Three different atoms in a one-dimensional trap

Atoms A, B and C of masses 1, 1 and 1 move on a continuous line, each in a harmonic trap with ħ = ω = 1. Pairs repel by gδ(x − x′), with g(AB) = 3, g(AC) = 5 and g(BC) = 2. E is the third level of even parity of the internal motion, without the centre of mass's ½.

Bounds are rounded outwards (lower ones down, upper ones up). Gaps come from the printed numbers.

In mass-scaled coordinates this is a plane oscillator, where a pair of reduced mass μ makes a δ line of strength γ = g√μ: 3√(1/2) = 2.1213 for AB, 5√(1/2) = 3.5355 for AC and 2√(1/2) = 1.4142 for BC. Each ordering fills a wedge of angle φ, with cos²φ = (1/2) × (1/2)/1² = 1/4 (60.00°) for BAC, cos²φ = (1/2) × (1/2)/1² = 1/4 (60.00°) for ABC and cos²φ = (1/2) × (1/2)/1² = 1/4 (60.00°) for ACB. Free levels are 1, 3, 3, 3, 5, 5, 5, 5, …, and hard cores on all three pairs give 1 + 180°/60.00° in ACB, so 3 ≤ E ≤ 4.

In the free states with (2, 0), (1, 1) and (0, 2) quanta along and across AB, √π V = 2.1213 × [[1, 0, 0], [0, 0, 0], [0, 0, 1/2]] + 3.5355 × [[11/32, −0.0765, 9/32], [−0.0765, 9/16, 0.3827], [9/32, 0.3827, 19/32]] + 1.4142 × [[11/32, 0.0765, 9/32], [0.0765, 9/16, −0.3827], [9/32, −0.3827, 19/32]] ≈ [[3.823, −0.162, 1.392], [−0.162, 2.784, 0.812], [1.392, 0.812, 4.000]], with eigenvalues 1.935, 3.272 and 5.400, so first order estimates 3 + 3.272/√π = 4.846, beyond even the hard-core value.

Weinstein weakens each line by letting it act on only n Hermite modes. With G their free resolvent, each negative eigenvalue of 1/γ + G(ε) is a level lifted above ε. Take ε = 3.29 and the mode exp(−x²/2), which leaves 2.79 for the motion across. On one line G = Γ(−1.145)/2Γ(−0.645) = −0.8577. Between lines √π G = Σⱼ C(2j, j) 4⁻ʲ cos²ʲφ/(2j + 1 − ε):
AB and AC: −1/2.29 − (1/8)/0.29 + (3/128)/1.71 + (5/1024)/3.71 + 0.00107/5.71 + …, so the whole series gives G = −0.4810
AB and BC: −1/2.29 − (1/8)/0.29 + (3/128)/1.71 + (5/1024)/3.71 + 0.00107/5.71 + …, so G = −0.4810
AC and BC: −1/2.29 − (1/8)/0.29 + (3/128)/1.71 + (5/1024)/3.71 + 0.00107/5.71 + …, so G = −0.4810.
On AB, AC and BC, 1/γ + G = [[0.4714 − 0.8577, −0.4810, −0.4810], [−0.4810, 0.2828 − 0.8577, −0.4810], [−0.4810, −0.4810, 0.7071 − 0.8577]], with eigenvalues −1.35, −0.0037 and 0.245. Of four free levels under 3.29, two can stay, so E ≥ 3.29. At 3.34, [[−0.233, −0.440, −0.440], [−0.440, −0.422, −0.440], [−0.440, −0.440, 0.003]] lifts one of four, too few.

Rayleigh–Ritz with polynomials in each wedge's polar coordinates gives upper bounds. Gaps are relative to the shift from 3, about 0.726.
n | trial functions | lower | upper | gap | time
1 | hard cores | 3.29 | 4.00 | 98% | 0.13 s
2 | 19 | 3.725 | 3.778 | 7.3% | 0.14 s
4 | 61 | 3.726171 | 3.726206 | 0.0048% | 0.18 s
8 | 127 | 3.7261905 | 3.7261956 | 0.00070% | 0.23 s
16 | 271 | 3.7261941 | 3.7261955 | 0.00019% | 0.42 s
32 | 433 | 3.72619506 | 3.72619549 | 5.9×10⁻⁵% | 1.0 s
So 3.72619506 ≤ E ≤ 3.72619549. Eight modes give 3.705 without AB (whose trial ⟨V⟩ is 0.034), 3.596 without AC (whose trial ⟨V⟩ is 0.184) and 3.720 without BC (whose trial ⟨V⟩ is 0.007).

The same methods enclose the other low levels of this symmetry.
level | free | bounds (lower at n = 8) | all cores hard
lowest | 1 | [2.7245, 2.7261] | 1 + 180°/60.00° ≈ 4.000 in BAC
second | 3 | [3.587720, 3.587727] | 1 + 180°/60.00° ≈ 4.000 in ABC
fourth | 3 | [4.5690, 4.5738] | 3 + 180°/60.00° ≈ 6.000 in BAC
fifth | 5 | [5.510339, 5.510359] | 3 + 180°/60.00° ≈ 6.000 in ABC
sixth | 5 | [5.671947, 5.671967] | 3 + 180°/60.00° ≈ 6.000 in ACB

Scaling all couplings:
g(AB), g(AC), g(BC) | lower at n = 16 | upper
0.3, 0.5, 0.2 | 3.1656258 | 3.1656264
1.5, 2.5, 1 | 3.5445071 | 3.5445100
6, 10, 4 | 3.8517710 | 3.8517715
30, 50, 20 | 3.9689566 | 3.9689567